Raising a lower bound with dressed operators: the valence electrons of SH⁻ at 2.85 Å

SH⁻, with its nuclei 2.85 Å apart along z. We keep 8 electrons in 5 localized RHF/cc-pVTZ orbitals, and freeze the other 10. Filled in the mean field: 1 = s(S), 2 = σ(S–H), 3 = px(S), 4 = py(S). Empty: 5 = σ*(S–H).

Let a_p and b_p remove an up and a down electron from orbital p, and E_pq = a_p†a_q + b_p†b_q. Then H = Σ h_pq E_pq + ½ Σ (pq|rs) (E_pq E_rs − δ_qr E_ps) is defined by these rounded integrals, with h_pq = h_qp and (pq|rs) = (qp|rs) = (rs|pq). Any others are set to zero. That can drop small repulsion integrals. With that and the rounding, this H is only a model of the active space. Energies are in millihartree.
h11 = −3271, h22 = −1866, h33 = −2670, h44 = −2670, h55 = −2423, h12 = −46, h15 = −56, h25 = −465
(11|11) = 520, (11|22) = 243, (11|33) = 463, (11|44) = 463, (11|55) = 399, (22|22) = 390, (22|33) = 229, (22|44) = 229, (22|55) = 324, (33|33) = 453, (33|44) = 404, (33|55) = 354, (44|44) = 453, (44|55) = 354, (55|55) = 393
(12|12) = 20, (13|13) = 101, (14|14) = 101, (15|15) = 76, (23|23) = 6, (24|24) = 6, (25|25) = 119, (34|34) = 25, (35|35) = 20, (45|45) = 20
(11|12) = −5, (11|15) = −7, (11|25) = 116, (22|12) = 15, (22|15) = 31, (22|25) = −84, (33|15) = 2, (33|25) = 94, (44|15) = 2, (44|25) = 94, (55|12) = 7, (55|15) = 15, (55|25) = 29
(12|15) = 39, (13|35) = 3, (14|45) = 3, (15|25) = −5, (23|35) = 10, (24|45) = 10

E₀ is the lowest energy of this finite-basis H for 8 electrons with total spin 0. ⟨H⟩ is linear in the moments γ_pq = ⟨E_pq⟩ and Γ(pq|rs) = ⟨E_pq E_rs⟩ − δ_qr γ_ps, the spin-free one- and two-electron reduced density matrices (RDMs). As H is real, we can take the state to be real, with γ_pq = γ_qp and Γ(pq|rs) = Γ(rs|pq) = Γ(qp|sr). Minimizing ⟨H⟩ over all values of the moments that meet a chosen set of necessary conditions is a semidefinite program, and gives a lower bound (the variational 2-RDM method, or bootstrap).

Our operators are the excitations E_pq, the triplet excitations M_pq = √6 b_p†a_q, the singlet pairs S_pq = b_q a_p + b_p a_q, the triplet pairs T_pq = √6 a_q a_p, the hole pairs S† and T†, and c_p = √2 a_p and c†. The square roots only clear fractions. Averaging a state over all directions of its spin leaves γ and Γ unchanged, so we always do so, for trial states too. Then γ and Γ determine the averages of our operators' products. Normal ordering gives
⟨E_pq†E_rs⟩ = δ_pr γ_qs + Γ(qp|rs)
⟨M_pq†M_rs⟩ = 3δ_pr γ_qs − Γ(qp|rs) − 2Γ(qs|rp)
⟨S_pq†S_rs⟩ = Γ(pr|qs) + Γ(ps|qr)
⟨T_pq†T_rs⟩ = Γ(pr|qs) − Γ(ps|qr)
For holes, add 2δ_pq w_rs + 2δ_rs w_pq − δ_ps w_rq − δ_rq w_ps to each Γ(pq|rs), where w = δ − γ.

The N-representability conditions that we impose are:
- Sum rules, two for the number of electrons and one for the total spin: Σ γ_pp = 8, Σ_r Γ(pq|rr) = 7γ_pq and Σ_r Γ(pr|rq) = −2γ_pq.
- Box bounds: 0 ≤ γ_pp ≤ 2, 0 ≤ Γ(pp|qq) ≤ 4, and any other γ is within ±1 and Γ within ±2.
- ⟨A†A⟩ ≥ 0 for each single operator A above.
- The square O†O has ⟨O†O⟩ ≥ 0 for every real combination O of the operators in a chosen basis, so that their moment matrix ⟨A†B⟩ is positive semidefinite. It has a block for each type of operator, and the constant 1 counts as type E. Complete blocks give the P (S, T), Q (S†, T†) and G (E, M) conditions. With only two holes, Q alone would already be exact.

This H is small enough to diagonalize, so we do that first. To make a trial state, we take the main kets of the exact lowest state, and optimize and round their amplitudes. This trial state, which we don't normalize, gives an upper bound. In its kets, pq creates the singlet pair a_p†b_q† + a_q†b_p†, and pp creates a_p†b_p†.
ψ = 50|11 22 33 44⟩ − 20|11 33 44 55⟩ + 8|11 25 33 44⟩ − 2|12 33 44 55⟩ − 2|22 33 44 55⟩
Its energy is U ≈ −11582.659, and its correlation energy, counted from its first ket, is 51. The orbitals hold 1.99, 1.69, 2.00, 2.00 and 0.31 electrons, each rounded separately. By the gap we mean U minus the lower bound, and by a gain or loss a rise or fall of the lower bound. We also solve with complete blocks beforehand, and use that bound and E₀ to judge our progress and decide when to stop.

We start with these operators in the basis:
Complete blocks: S, T
The bound is then −12759.

The solver's cost grows with the size of the moment matrix, so here we add dressed operators: fixed combinations of up to 6 terms, each of which takes only one row. To find candidates, we take the matrix that each block would have if it were complete, as 1 − θ times its value at the minimizer plus θ times its value in ψ. We search it for small submatrices with a negative eigenvalue, and round the lowest eigenvectors of the most promising. There are three ways to use each: imposing only its own square, adding it to the basis as one operator, so that it can mix with the others in its block, and adding each of its terms separately. Each way includes the one before. At each step we try each candidate as one operator, and keep the one that gains most. Afterwards we compare the three ways for the winner and a random sample of the others. Choices are made before rounding, and ties or very near ties are broken arbitrarily. Gains, losses and computed bounds follow from the rounded gaps, so a very small gain or loss shows as zero. Moments, matrix entries, weights and other diagnostics are each rounded from unrounded values, so they can disagree in the last digits, or show as zero when small. Numbers are computed in floating point unless they are called proved. Proved bounds are rounded outwards, and the windows between them come from the printed numbers, as do percentages. By the minimizer we mean the optimal moments, taken near their analytic centre if they aren't unique.

The dual solution is a certificate: it writes ⟨H⟩ as the bound plus nonnegative terms, such as weighted squares. A term's slack is its value in ψ, so the slacks add up to the gap and show where the bound, or ψ, falls short. In a tight certificate, an operator's square can therefore have a large weight only if the operator nearly annihilates ψ. A certificate's split into squares isn't unique, so squares that we quote in different places can come from different splits. If a square averages to −v at the minimizer, forcing it up to zero should raise the bound by about kv²/2, where k is its stiffness. A new operator often gains more than that, since it allows other squares too. One extra solve gives the stiffness of every square: 1/k = gᵀ(∇²Φ)⁻¹g, where g is the gradient of that average with respect to the independent moments, and Φ = −μ Σ log det is the interior-point solver's barrier, summed over the blocks and scalar inequalities, at the central path's point with μ = gap/200.

Step 1. The gap is 1176. We try 18 candidates, and show 5.
Terms with most slack, taking at most one from each block: the square of S11 + 0.53 S33 + 0.53 S44 + 0.31 S25 + … with weight 51 has 313; 55(2 + Γ(15|22)) has 111.
The off-diagonal moments that lower the minimizer's energy most, relative to ψ, are Γ(25|33) = −1.79 (0.32 in ψ; coefficient 188 in ⟨H⟩, counting every term with this moment), Γ(25|44) = −1.79 (0.32 in ψ; coefficient 188 in ⟨H⟩), Γ(11|25) = −1.16 (0.32 in ψ; coefficient 232 in ⟨H⟩) and Γ(25|52) = −2 (0.04 in ψ; coefficient 119 in ⟨H⟩).
The minimizer has Γ(22|25) = 1.35 (0.26 in ψ; coefficient −168 in ⟨H⟩), γ25 = −0.61 (0.16 in ψ; coefficient −930 in ⟨H⟩), Γ(25|52) = −2 (0.04 in ψ; coefficient 119 in ⟨H⟩), γ22 = 2, γ55 = 2, Γ(22|22) = 2 and Γ(22|55) = 4. For O = S22† − S25†,
⟨O†O⟩ = [4 − 4γ22 + 2Γ(22|22)] + [2 − γ22 − γ55 + Γ(22|55) + Γ(25|52)] − 2[2Γ(22|25) − 2γ25] = 0.00 + 0.00 − 7.84 = −7.84, against 0.19 in ψ.
θ | O | ⟨O†O⟩ | in ψ | k | kv²/2 | gain from its square | as one operator | as separate terms
0 | E15 − E52 + 0.9 E12 − 0.9 E25 | −16 | 0.8 | 3.0 | 384 | 131 | 131 | 263
0 | M25 + 0.9 M51 + 0.7 M22 − 0.7 M55 − 0.6 M21 | −32 | 4.7 | 0.68 | 348 | 169 | 169 | 400
0.7 | M25 + 0.8 M22 − 0.6 M55 − 0.4 M21 + 0.4 M51 | −22 | 1.1 | 1.9 | 460 | 233 | 233 | 400
0 | S22† − S25† | −7.8 | 0.19 | 30 | 913 | 351 | 351 | 351
0.7 | S25† − 0.9 S22† | −7.1 | 0.13 | 37 | 933 | 351 | 351 | 351
We keep S22† − S25†. To see why S25† and S22† go together, note that S25†|11 25 33 44⟩ = −S22†|11 33 44 55⟩. These kets have amplitudes 8 and −20 in ψ, so they cancel in S25† − 0.4 S22†. Its square averages to 0 in ψ, against 0.084 for S25† alone.

Step 2. The gap is 825. We try 19 candidates, and show 5.
Slack in each block or other part of the certificate, leaving out any that rounds to zero: box bounds 132, single operators 84, S 563, S† 12, T 34.
Off the diagonal, the energy is lowered most by Γ(25|33) = −1.16 (0.32 in ψ; coefficient 188 in ⟨H⟩), Γ(25|44) = −1.16 (0.32 in ψ; coefficient 188 in ⟨H⟩), Γ(25|52) = −2 (0.04 in ψ; coefficient 119 in ⟨H⟩) and Γ(11|25) = −0.41 (0.32 in ψ; coefficient 232 in ⟨H⟩).
The minimizer has γ55 = 2 (0.31 in ψ) and Γ(12|25) = 2 (−0.02 in ψ; coefficient 0 in ⟨H⟩). For A = T12† and B = T25†,
⟨A†A⟩ = 6 − 3γ11 − 3γ22 + Γ(11|22) − Γ(12|21) = 0
⟨A†B⟩ = 3γ15 + Γ(12|25) − Γ(15|22) = 4.40, ⟨B†B⟩ = 6 − 3γ22 − 3γ55 + Γ(22|55) − Γ(25|52) = 0
So O = A − B has ⟨O†O⟩ = −8.8, against 0 in ψ.
θ | O | ⟨O†O⟩ | in ψ | k | kv²/2 | gain from its square | as one operator | as separate terms
0 | E15 + E21 − 0.9 E25 + 0.9 E51 | −17 | 1.5 | 3.2 | 462 | 139 | 139 | 193
0 | S11† + S55† | −7.6 | 3.0 | 6.4 | 185 | 71 | 115 | 175
0.7 | S22† + 0.6 S55† | −3.8 | 0.13 | 25 | 181 | 62 | 92 | 110
0 | T12† − T25† | −8.8 | 0 | 5.1 | 197 | 57 | 57 | 57
0 | c1† − c2† | −1.0 | 0.37 | 42 | 21 | 8 | 8 | 8
We keep E15 + E21 − 0.9 E25 + 0.9 E51. Since E15 puts an electron into the nearly full s(S), it nearly annihilates ψ, and its square averages to only 0.0053 there.

Step 3. The gap is 686. We try 19 candidates, and show 5.
The minimizer has γ55 = 1.80 (0.31 in ψ), Γ(25|25) = −1.40 (−0.66 in ψ; coefficient 119 in ⟨H⟩), γ22 = 1.80, Γ(22|22) = 1.80 and Γ(55|55) = 1.80. For O = S22† + S55†,
⟨O†O⟩ = [4 − 4γ22 + 2Γ(22|22)] + [4 − 4γ55 + 2Γ(55|55)] + 4Γ(25|25) = 0.40 + 0.40 − 5.60 = −4.80, against 1.2 in ψ.
θ | O | ⟨O†O⟩ | in ψ | k | kv²/2 | gain from its square | as one operator | as separate terms
0.7 | E25 + 0.9 E15 + 0.6 E52 | −4.6 | 0.21 | 5.2 | 55 | 11 | 13 | 83
0 | M14 − 0.8 M41 | −5.7 | 0.02 | 6.9 | 112 | 13 | 13 | 40
0 | S22† + S55† | −4.8 | 1.2 | 10 | 115 | 29 | 70 | 77
0.7 | S11† + 0.8 S33† | −3.8 | 0.01 | 19 | 137 | 13 | 29 | 67
0 | S55† + 0.8 S22† + 0.7 S12† | −7.1 | 1.6 | 11 | 277 | 68 | 85 | 148
We keep S55† + 0.8 S22† + 0.7 S12†. Since S12† puts an electron into the nearly full s(S), it nearly annihilates ψ, and its square averages to only 0.0053 there.

Step 4. The gap is 601. We try 16 candidates, and show 6.
Slack by part: box bounds 54, single operators 3, E 29, S 474, S† 8, T 33.
The minimizer has Γ(13|13) = −1.84 (0.00 in ψ; coefficient 101 in ⟨H⟩), γ11 = 2, γ33 = 1.77, Γ(11|33) = 3.54 and Γ(13|31) = −1.77. For O = M13 − 0.9 M31,
⟨O†O⟩ = [3γ33 − 2Γ(11|33) − Γ(13|31)] + 0.81[3γ11 − 2Γ(11|33) − Γ(13|31)] + 5.4Γ(13|13) = 0.00 + 0.56 − 9.94 = −9.38, against 0.02 in ψ.
θ | O | ⟨O†O⟩ | in ψ | k | kv²/2 | gain from its square | as one operator | as separate terms
0.7 | E12 + 0.8 E11 + 0.7 E21 + 0.5 E25 − 0.5 E33 − 0.5 E44 | −11 | 0.3 | 0.80 | 48 | 24 | 24 | 114
0.7 | E13 + 0.9 E31 | −3.1 | 0.01 | 48 | 231 | 50 | 50 | 77
0 | M13 − 0.9 M31 | −9.4 | 0.02 | 5.4 | 239 | 50 | 50 | 78
0 | S11† + S33† + 0.3 S15† | −7.5 | 0.01 | 8.6 | 242 | 44 | 110 | 179
0 | S11† + 0.9 S44† | −6.3 | 0.01 | 14 | 278 | 50 | 108 | 157
0.7 | c1† + 0.4 c2† | −0.29 | 0.031 | 230 | 10 | 7 | 7 | 11
We keep S11† + S33† + 0.3 S15†.

Step 5. The gap is 491. We try 15 candidates, and show 5.
The minimizer has Γ(14|14) = −1.82 (0.00 in ψ; coefficient 101 in ⟨H⟩), γ11 = 2, γ44 = 2, Γ(11|11) = 2 and Γ(44|44) = 2. For O = S11† + S44†,
⟨O†O⟩ = [4 − 4γ11 + 2Γ(11|11)] + [4 − 4γ44 + 2Γ(44|44)] + 4Γ(14|14) = 0.00 + 0.00 − 7.28 = −7.28, against 0.01 in ψ.
θ | O | ⟨O†O⟩ | in ψ | k | kv²/2 | gain from its square | as one operator | as separate terms
0 | E14 + 0.9 E54 + 0.8 E41 + 0.6 E45 + 0.5 E24 | −14 | 1.3 | 1.0 | 98 | 52 | 52 | 152
0 | M14 − M41 − 0.6 M45 + 0.6 M54 | −23 | 1.8 | 0.45 | 119 | 59 | 59 | 136
0 | S11† + S44† | −7.3 | 0.01 | 11 | 293 | 87 | 187 | 223
0 | c1† + 0.6 c5† + 0.3 c2† | −0.40 | 0.55 | 100 | 8 | 9 | 9 | 21
0.7 | c1† + 0.3 c2† + 0.1 c5† | −0.18 | 0.021 | 260 | 4 | 3 | 3 | 21
We keep S11† + S44†.

Step 6. The gap is 304. We try 19 candidates, and show 6.
Terms with most slack: the square of S12 + 0.64 S15 − 0.56 S11 + 0.42 S25 + … with weight 31 has 112; the square of E15 + E21 − 0.9 E25 + 0.9 E51 with weight 19 has 30.
The minimizer has γ55 = 1.89 (0.31 in ψ) and Γ(15|22) = −2 (0.01 in ψ; coefficient 62 in ⟨H⟩). For A = T12† and B = T25†,
⟨A†A⟩ = 6 − 3γ11 − 3γ22 + Γ(11|22) − Γ(12|21) = 0
⟨A†B⟩ = 3γ15 + Γ(12|25) − Γ(15|22) = 4.31, ⟨B†B⟩ = 6 − 3γ22 − 3γ55 + Γ(22|55) − Γ(25|52) = 0
So O = A − B has ⟨O†O⟩ = −8.6, against 0 in ψ.
θ | O | ⟨O†O⟩ | in ψ | k | kv²/2 | gain from its square | as one operator | as separate terms
0 | E15 + E51 + 0.8 E22 − 0.7 E33 − 0.5 E44 | −14 | 2.9 | 1.0 | 98 | 42 | 42 | 107
0.7 | M15 − M33 − 0.9 M12 + 0.7 M11 + 0.7 M25 | −19 | 0.3 | 0.16 | 29 | 18 | 18 | 76
0.7 | S11† + S22† − 0.5 S33† + 0.4 S55† | −6.5 | 0.01 | 2.5 | 53 | 15 | 42 | 179
0 | T12† − T25† | −8.6 | 0 | 4.4 | 163 | 62 | 62 | 62
0 | T12† − 0.7 T25† + 0.6 T15† | −10 | 0 | 8.1 | 405 | 88 | 88 | 95
0 | c1† + 0.9 c5† | −0.60 | 1.4 | 55 | 10 | 6 | 6 | 9
We keep T12† − 0.7 T25† + 0.6 T15†.

Step 7. The gap is 215.6. We try 16 candidates, and show 5.
Slack by part: box bounds 7, single operators 3, E 32, S 161, S† 13.
The minimizer has Γ(11|15) = 1.22 (0.01 in ψ; coefficient −14 in ⟨H⟩), Γ(11|55) = 3.32 (0.62 in ψ), γ11 = 2, Γ(11|11) = 2 and Γ(15|51) = −1.66. For O = M11 + 0.9 M51,
⟨O†O⟩ = [3γ11 − 3Γ(11|11)] + 0.81[3γ11 − 2Γ(11|55) − Γ(15|51)] − 5.4Γ(11|15) = 0.00 + 0.83 − 6.59 = −5.76, against 4.1 in ψ.
θ | O | ⟨O†O⟩ | in ψ | k | kv²/2 | gain from its square | as one operator | as separate terms
0.7 | E12 + 0.7 E21 + 0.6 E55 + 0.3 E25 − 0.3 E33 | −6.8 | 0.53 | 0.66 | 15 | 5.5 | 21.8 | 54.3
0 | M51 + 0.8 M11 − 0.8 M55 + 0.7 M15 − 0.7 M52 − 0.6 M25 | −21 | 11 | 0.24 | 53 | 28.1 | 28.1 | 54.2
0 | M11 + 0.9 M51 | −5.8 | 4.1 | 3.8 | 64 | 19.7 | 19.7 | 39.2
0.7 | S11† + 0.7 S22† | −3.5 | 0.34 | 7.7 | 47 | 16.9 | 33.2 | 54.5
0 | T15† + T25† | −6.4 | 0 | 0.38 | 7.8 | 4.5 | 6.4 | 6.4
We keep S11† + 0.7 S22†.

Step 8. The gap is 182.4. We try 18 candidates, and show 6.
Terms with most slack: the square of S12 + 0.78 S25 + 0.75 S15 − 0.42 S11 + … with weight 31 has 89; the square of E15 + E21 − 0.9 E25 + 0.9 E51 with weight 20 has 31.
The minimizer has Γ(11|15) = 1.15 (0.01 in ψ; coefficient −14 in ⟨H⟩). For A = S11†, B = S15† and C = S12†,
⟨A†A⟩ = 4 − 4γ11 + 2Γ(11|11) = 0
⟨A†B⟩ = −2γ15 + 2Γ(11|15) = 1.96, ⟨B†B⟩ = 2 − γ11 − γ55 + Γ(11|55) + Γ(15|51) = 0
⟨A†C⟩ = −2γ12 + 2Γ(11|12) = −1.24, ⟨B†C⟩ = −γ25 + Γ(11|25) + Γ(12|51) = −0.57, ⟨C†C⟩ = 2 − γ11 − γ22 + Γ(11|22) + Γ(12|21) = 0
So O = A − 0.8B + 0.4C has ⟨O†O⟩ = −3.8, against less than 0.01 in ψ.
θ | O | ⟨O†O⟩ | in ψ | k | kv²/2 | gain from its square | as one operator | as separate terms
0 | M11 + 0.9 M15 + 0.9 M51 − 0.6 M52 − 0.4 M25 | −19 | 7.7 | 0.33 | 60 | 22.3 | 22.3 | 60.7
0 | S11† − S15† | −3.9 | 0.01 | 2.4 | 18 | 11.9 | 23.6 | 51.6
0 | S11† − 0.8 S15† + 0.4 S12† | −3.8 | <0.01 | 2.6 | 19 | 8.5 | 23.2 | 110.3
0 | T12† − T25† | −3.7 | 0 | 4.2 | 29 | 19.3 | 30.4 | 30.4
0.7 | c1† + 0.3 c2† + 0.1 c5† | −0.16 | 0.021 | 200 | 2.6 | 3.0 | 3.0 | 5.9
0 | c1† + 0.3 c2† + 0.2 c5† | −0.18 | 0.060 | 160 | 2.6 | 2.4 | 2.4 | 5.9
We keep T12† − T25†.

Step 9. The gap is 152.0. We try 18 candidates, and show 4.
The minimizer has Γ(15|51) = −2 (−0.31 in ψ; coefficient 76 in ⟨H⟩) and γ55 = 2 (0.31 in ψ). For A = S12† and B = S15†,
⟨A†A⟩ = 2 − γ11 − γ22 + Γ(11|22) + Γ(12|21) = 0
⟨A†B⟩ = −γ25 + Γ(11|25) + Γ(12|51) = −1.17, ⟨B†B⟩ = 2 − γ11 − γ55 + Γ(11|55) + Γ(15|51) = 0
So O = A + B has ⟨O†O⟩ = −2.3, against 0.01 in ψ.
θ | O | ⟨O†O⟩ | in ψ | k | kv²/2 | gain from its square | as one operator | as separate terms
0 | M11 + M51 | −8.0 | 5.0 | 2.3 | 74 | 20.2 | 20.2 | 37.9
0.7 | M15 + 0.8 M11 − 0.5 M22 − 0.4 M12 − 0.2 M52 | −10 | 0.1 | 1.2 | 60 | 31.3 | 31.3 | 95.2
0 | S15† − 0.7 S11† + 0.6 S12† + 0.4 S55† | −5.2 | 0.67 | 10 | 135 | 50.7 | 72.6 | 149.5
0 | S12† + S15† | −2.3 | 0.01 | 12 | 32 | 25.6 | 87.3 | 116.4
We keep S12† + S15†.

Step 10. The gap is 64.7. We try 20 candidates, and show 6.
Slack by part: single operators 5, S 48, S† 7, T 5.
Terms with most slack: the square of S25 − 0.56 S55 + 0.51 S12 − 0.37 S22 + … with weight 40 has 17; the square of S11† + 0.86 S12† + 0.82 S15† + 0.75 S25† + … with weight 23 has 7.
The minimizer has Γ(15|44) = 1.20 (0.02 in ψ; coefficient 4 in ⟨H⟩) and Γ(15|51) = −1.35 (−0.31 in ψ; coefficient 76 in ⟨H⟩). For A = E15, B = E51, C = E25 and D = E44,
⟨A†A⟩ = γ55 + Γ(15|51) = 0
⟨A†B⟩ = Γ(15|15) = −0.68, ⟨B†B⟩ = γ11 + Γ(15|51) = 0.65
⟨A†C⟩ = Γ(15|52) = 0.50, ⟨B†C⟩ = Γ(15|25) = 0.47, ⟨C†C⟩ = γ55 + Γ(25|52) = 0.91
⟨A†D⟩ = Γ(15|44) = 1.20, ⟨B†D⟩ = Γ(15|44) = 1.20, ⟨C†D⟩ = Γ(25|44) = −1.11, ⟨D†D⟩ = γ44 + Γ(44|44) = 4
So O = A + 0.8B − 0.6C − 0.5D has ⟨O†O⟩ = −3.2, against 2.2 in ψ.
θ | O | ⟨O†O⟩ | in ψ | k | kv²/2 | gain from its square | as one operator | as separate terms
0 | E15 − 0.9 E52 − 0.8 E12 − 0.8 E25 − 0.7 E44 + 0.7 E51 | −9.0 | 4.0 | 0.078 | 3.2 | 0.8 | 1.4 | 38.4
0 | E15 + 0.8 E51 − 0.6 E25 − 0.5 E44 | −3.2 | 2.2 | 0.38 | 1.9 | 0.4 | 0.6 | 11.1
0.7 | E14 + E45 | −1.3 | 0.01 | 11 | 9.3 | 5.7 | 5.7 | 8.0
0 | M14 + 0.9 M54 − 0.8 M41 − 0.7 M24 − 0.5 M45 | −10 | 5.2 | 0.041 | 2.1 | 0.5 | 0.5 | 14.8
0 | S25† − 0.4 S22† | −0.37 | 0 | 440 | 30 | 13.6 | 45.4 | 45.4
0 | c1† + 0.6 c5† − 0.4 c2† | −0.66 | 0.75 | 16 | 3.5 | 3.1 | 3.1 | 7.4
We keep S25† − 0.4 S22†.

Step 11. The gap is 19.32. We try 21 candidates, and show 5.
Slack by part: single operators 1.1, S 12.1, S† 0.6, T 5.5.
The minimizer has Γ(15|52) = 0.63 (−0.03 in ψ; coefficient −10 in ⟨H⟩), Γ(55|55) = 0.68 (0.27 in ψ), γ22 = 1.48, γ55 = 0.80, Γ(11|22) = 2.96, Γ(12|21) = −1.48 and Γ(12|55) = −0.10. For O = M12 + 0.9 M55,
⟨O†O⟩ = [3γ22 − 2Γ(11|22) − Γ(12|21)] + 0.81[3γ55 − 3Γ(55|55)] − 1.8[Γ(12|55) + 2Γ(15|52)] = 0.00 + 0.29 − 2.09 = −1.80, against 0.11 in ψ.
θ | O | ⟨O†O⟩ | in ψ | k | kv²/2 | gain from its square | as one operator | as separate terms
0 | E15 + 0.7 E51 + 0.5 E11 − 0.5 E33 − 0.5 E44 − 0.4 E25 | −3.4 | 1.9 | 2.4 | 14 | 6.00 | 6.23 | 13.34
0.7 | E15 − 0.6 E25 − 0.3 E52 | −0.88 | 0.045 | 23 | 8.9 | 5.50 | 5.64 | 11.34
0 | M12 + 0.9 M55 | −1.8 | 0.11 | 6.4 | 10 | 9.28 | 9.28 | 10.44
0 | S12† − S15† − 0.9 S11† + 0.8 S25† − 0.5 S55† | −6.0 | 1.0 | 1.1 | 20 | 8.52 | 16.85 | 16.85
0 | T24† + 0.8 T14† + 0.8 T45† | −0.092 | 0 | 0.032 | <0.01 | 0.00 | 0.00 | 0.00
We keep S12† − S15† − 0.9 S11† + 0.8 S25† − 0.5 S55†.

Step 12. The gap is 2.473. We try 14 candidates, and show 5.
Slack by part: S 1.05, S† 1.31, T 0.11.
The minimizer has Γ(12|22) = 0.08 (0.00 in ψ; coefficient 30 in ⟨H⟩) and Γ(13|32) = −0.14 (−0.03 in ψ; coefficient 0 in ⟨H⟩). For A = M12, B = M22, C = M33 and D = M52,
⟨A†A⟩ = 3γ22 − 2Γ(11|22) − Γ(12|21) = 0.01
⟨A†B⟩ = −3Γ(12|22) = −0.25, ⟨B†B⟩ = 3γ22 − 3Γ(22|22) = 0.11
⟨A†C⟩ = −Γ(12|33) − 2Γ(13|32) = 0.12, ⟨B†C⟩ = −Γ(22|33) − 2Γ(23|32) = 0, ⟨C†C⟩ = 3γ33 − 3Γ(33|33) = 0
⟨A†D⟩ = −Γ(12|25) − 2Γ(15|22) = −0.15, ⟨B†D⟩ = −3Γ(22|25) = −0.75, ⟨C†D⟩ = −2Γ(23|35) − Γ(25|33) = 0.02, ⟨D†D⟩ = 3γ22 − 2Γ(22|55) − Γ(25|52) = 4.93
So O = A + 0.9B − 0.4C + 0.2D has ⟨O†O⟩ = −0.58, against 0.016 in ψ.
θ | O | ⟨O†O⟩ | in ψ | k | kv²/2 | gain from its square | as one operator | as separate terms
0 | M12 + 0.9 M22 − 0.4 M33 + 0.2 M52 | −0.58 | 0.016 | 0.011 | 0.002 | 0.000 | 0.000 | 1.050
0 | M12 + 0.8 M22 | −0.33 | 0.081 | 13 | 0.71 | 0.757 | 0.757 | 0.900
0.7 | M12 + M22 + 0.2 M52 | −0.56 | 0.008 | 6.4 | 1.0 | 0.996 | 0.996 | 1.050
0 | M11 + 0.3 M21 | −0.10 | 0.043 | 100 | 0.50 | 0.535 | 0.535 | 1.031
0 | c1† + 0.3 c2† | −0.032 | 0.016 | 890 | 0.46 | 0.483 | 0.483 | 0.766
We keep M12 + M22 + 0.2 M52. Note that M22|11 25 33 44⟩ = −M52|11 22 33 44⟩. These kets have amplitudes 8 and 50 in ψ, so they cancel in M22 + 0.16 M52. Its square averages to 0.0079 in ψ, against 0.13 for M22 alone.

Step 13. The gap is 1.477. We try 13 candidates, and show 4.
Terms with most slack: the square of S25 − 0.99 S55 − 0.53 S22 − 0.22 S15 + … with weight 24 has 0.77; the square of S11† + 0.75 S12† + 0.51 S33† + 0.51 S44† + … with weight 41 has 0.69.
The minimizer has Γ(13|35) = 0.018 (−0.011 in ψ; coefficient 6 in ⟨H⟩) and γ15 = −0.008 (0.011 in ψ; coefficient −112 in ⟨H⟩). For A = S13† and B = S35†,
⟨A†A⟩ = 2 − γ11 − γ33 + Γ(11|33) + Γ(13|31) = 0
⟨A†B⟩ = −γ15 + Γ(13|35) + Γ(15|33) = 0.020, ⟨B†B⟩ = 2 − γ33 − γ55 + Γ(33|55) + Γ(35|53) = 0
So O = A − B has ⟨O†O⟩ = −0.040, against 0 in ψ.
θ | O | ⟨O†O⟩ | in ψ | k | kv²/2 | gain from its square | as one operator | as separate terms
0 | E15 + 0.3 E22 − 0.3 E44 + 0.3 E55 + 0.05 E51 | −0.011 | 0.0039 | 0.079 | <0.001 | 0.000 | 0.000 | 0.002
0 | M15 − 0.8 M55 + 0.4 M33 + 0.4 M44 + 0.3 M25 | −0.14 | 0.015 | 12 | 0.12 | 0.140 | 0.176 | 0.264
0.7 | M15 − 0.8 M55 + 0.4 M25 + 0.4 M33 + 0.4 M44 | −0.15 | 0.003 | 11 | 0.12 | 0.147 | 0.164 | 0.264
0 | S13† − S35† | −0.040 | 0 | 0.013 | <0.001 | 0.000 | 0.000 | 0.000
We keep M15 − 0.8 M55 + 0.4 M33 + 0.4 M44 + 0.3 M25. Note that M55|11 25 33 44⟩ = −M25|11 33 44 55⟩. These kets have amplitudes 8 and −20 in ψ, so they cancel in M55 − 0.4 M25. Its square averages to 0.0013 in ψ, against 0.13 for M55 alone.

With 13 dressed operators, the bound is −11583.960 and the gap is 1.301. We stop here to keep the program small. The operators' squares alone would leave a gap of 390, and their separate terms (23 operators) would leave 0.940.
For comparison, a greedy search with up to 13 plain operators picks these, with the gap after each: S22† and S25† → 825; S55† → 715; S11† → 625; S33† → 504; S44† → 329; T12† and T25† → 212.3; S12† → 145.0; S15† → 51.6; T15† → 2.473; M11 and M21 → 1.442.

Completing every block, which gives all of P, Q and G, would leave a gap of 0.724. Adding the T1 and T2 conditions as well, ⟨O†O + OO†⟩ ≥ 0 for every cubic O, would leave 0.724.

The sum-of-squares certificate for the conditions that we chose, rounded to rational numbers and verified in exact arithmetic, proves E₀ ≥ −11583.961. These are some of its main squares:
weight | operator | slack
126 | S15† − 0.62 S12† − 0.62 S11† − 0.09 S22† + … | 0.001
117 | S11† − 0.49 S12† + 0.44 S15† − 0.35 S25† + … | 0.0001
75 | S25† − 0.9 S22† + 0.75 S11† − 0.26 S12† + … | 0.01
28 | S25 − 0.86 S55 − 0.48 S22 − 0.07 S15 + … | 0.62
25 | S11† + 0.86 S33† + 0.33 S12† + 0.26 S44† + … | 0.43
17 | S44† + 0.89 S11† + 0.3 S12† + 0.2 S22† + … | 0.23
Note that S12†|12 33 44 55⟩ = −S22†|11 33 44 55⟩. These kets have amplitudes −2 and −20 in ψ, so they cancel in S12† + 0.1 S22†. Its square averages to 0 in ψ, against 0.0053 for S12† alone.

With the trial state, we have proved −11583.961 ≤ E₀ ≤ −11582.659, a window of 1.302, or 2.6% of ψ's correlation energy. Our earlier diagonalization gave E₀ ≈ −11583.383, so the lower bound is off by 0.578 and the upper by 0.724.